Electron capture from B⁴⁺ (n = 3) into F⁸⁺ (n = 5)

An electron in ℝ³ has H = −½Δ − 9/r_A − 5/r_B in atomic units, with A and B fixed R apart. In ξ = (r_A+r_B)/R and η = (r_B−r_A)/R, the level 7iσ of FB¹³⁺ has axial angular momentum m = 0, no node in ξ and 6 nodes in η, and 8kσ has one more in η (the names are those of the united atom). How close do their energies E come for 13 ≤ R ≤ 20?

Bounds are rounded outwards (lower ones down, upper ones up). Percentages and the tables' bounds on the gap come from the printed numbers.

A's n = 5 parabolic state with n₁ = 0, n₂ = 4 has E ≈ −81/50 − 5/R − 50/(3R²) − 500/(9R³), and B's n = 3 state with n₂ = 2 has E ≈ −25/18 − 9/R − 81/(5R²) − 648/(25R³). To order 1/R these uncertified curves meet at 4/(52/225) = 17.3, and with all their terms at 16.7. Their combinations have 4 + 2 = 6 or 7 nodes in η.

With E = −2p²/R², 2r_Ar_B(H−E) is the sum of X = −∂(ξ²−1)∂ + p²(ξ²−1) − 14Rξ on ξ > 1 and Y = −∂(1−η²)∂ + p²(1−η²) − 4Rη on |η| < 1. Both levels use X's lowest eigenvalue α, with Y's seventh or eighth β. Those never coincide, so 7iσ and 8kσ can't cross. As α + β grows with p and vanishes at a level, the level is above a trial energy exactly when α + β > 0 there. On Laguerre and Legendre series, X and Y are diagonal plus a sum of squares. Dropping the squares beyond a cut gives exact floors under α and β, and zeroing the coefficients beyond it gives ceilings.
At R = 16.565 and p = 16.565, 7iσ has α ≤ −205.422 and β ≤ 205.418, so α + β ≤ −0.004, and 8kσ has α ≥ −205.423 and β ≥ 205.429, so α + β ≥ 0.006. In Y, 274.4(1−η²) − 66.26η crests at η = −0.12 with the value 278.4, 73.0 above 7iσ's β ≈ 205.4, so the electron has to tunnel from B to A.

At 16.565, cuts at N Laguerre and L Legendre terms give:
N | L | 7iσ | 8kσ | apart by at least | time
2 | 15 | [−3.09, −1.99] | [−2.11, −1.86] | overlap | 20 ms
2 | 17 | [−2.13, −1.99] | [−2.02, −1.95] | overlap | 20 ms
2 | 19 | [−2.034, −1.999] | [−2.009, −1.993] | overlap | 20 ms
3 | 21 | [−2.0023, −2.0000] | [−2.0001, −1.9995] | overlap | 20 ms
3 | 24 | [−2.000106, −2.000069] | [−1.999930, −1.999895] | 0.000139 | 20 ms
4 | 27 | [−2.000073, −2.000072] | [−1.999898, −1.999897] | 0.000174 | 20 ms

From 13 to 20 the two trade places. The last column has each one's probability (uncertified) of being on B's side of the crest in Y's potential.
R | 7iσ | 8kσ | gap ≤ | on B
13 | [−2.200, −2.199] | [−2.146, −2.145] | 0.055 | 0.99, 0.01
16.53 | [−2.00147, −2.00146] | [−2.00100, −2.00099] | 0.00048 | 0.96, 0.04
16.55 | [−2.00065, −2.00064] | [−2.00040, −2.00039] | 0.00026 | 0.86, 0.14
16.565 | [−2.0000727, −2.0000726] | [−1.9998979, −1.9998978] | 0.000175 | 0.49, 0.51
16.58 | [−1.99959, −1.99958] | [−1.99933, −1.99932] | 0.00027 | 0.13, 0.87
16.6 | [−1.99899, −1.99898] | [−1.99851, −1.99850] | 0.00049 | 0.03, 0.97
20 | [−1.921, −1.920] | [−1.884, −1.883] | 0.038 | <0.01, >0.99

A table says nothing between its rows, but the product RE falls as R grows, by the virial theorem. So on a stretch [x, y] the gap is at least (y × 8kσ's floor at y − x × 7iσ's ceiling at x)/y. For instance,
on [19.63, 20], (19.63×1.927 − 20×1.884)/20 ≥ 0.00735;
on [19.3, 19.63], (19.3×1.934 − 19.63×1.895)/19.63 ≥ 0.00648;
on [19, 19.3], (19×1.94 − 19.3×1.904)/19.3 ≥ 0.00584;
on [16.56514, 16.56584], (16.56514×2.000067 − 16.56584×1.999868)/16.56584 ≥ 0.000114;
on [16.56444, 16.56514], (16.56444×2.000092 − 16.56514×1.999893)/16.56514 ≥ 0.000114;
on [16.56374, 16.56444], (16.56374×2.000117 − 16.56444×1.999918)/16.56444 ≥ 0.000114;
on [13.29, 13.65], (13.29×2.177 − 13.65×2.111)/13.65 ≥ 0.00858;
on [13, 13.29], (13×2.199 − 13.29×2.13)/13.29 ≥ 0.0210.
134 stretches prove a gap of at least 0.000100, 216 stretches (6.3 s) prove 0.000160, and 395 stretches (10 s) prove 0.000172. So the least gap is in [0.000172, 0.000175], which fixes it to 1.7%; its top end is 0.013% of B⁴⁺'s n = 3 binding energy.

The slopes of the two series differ by 4/R² − 0.933/R³ − 88.9/R⁴ = 0.0131 at R = 16.6. With that, Landau–Zener theory (no bound) gives even odds of capture in one passage at the radial speed π(0.000175)²/(2 ln 2 × 0.0131) = 5.3×10⁻⁶.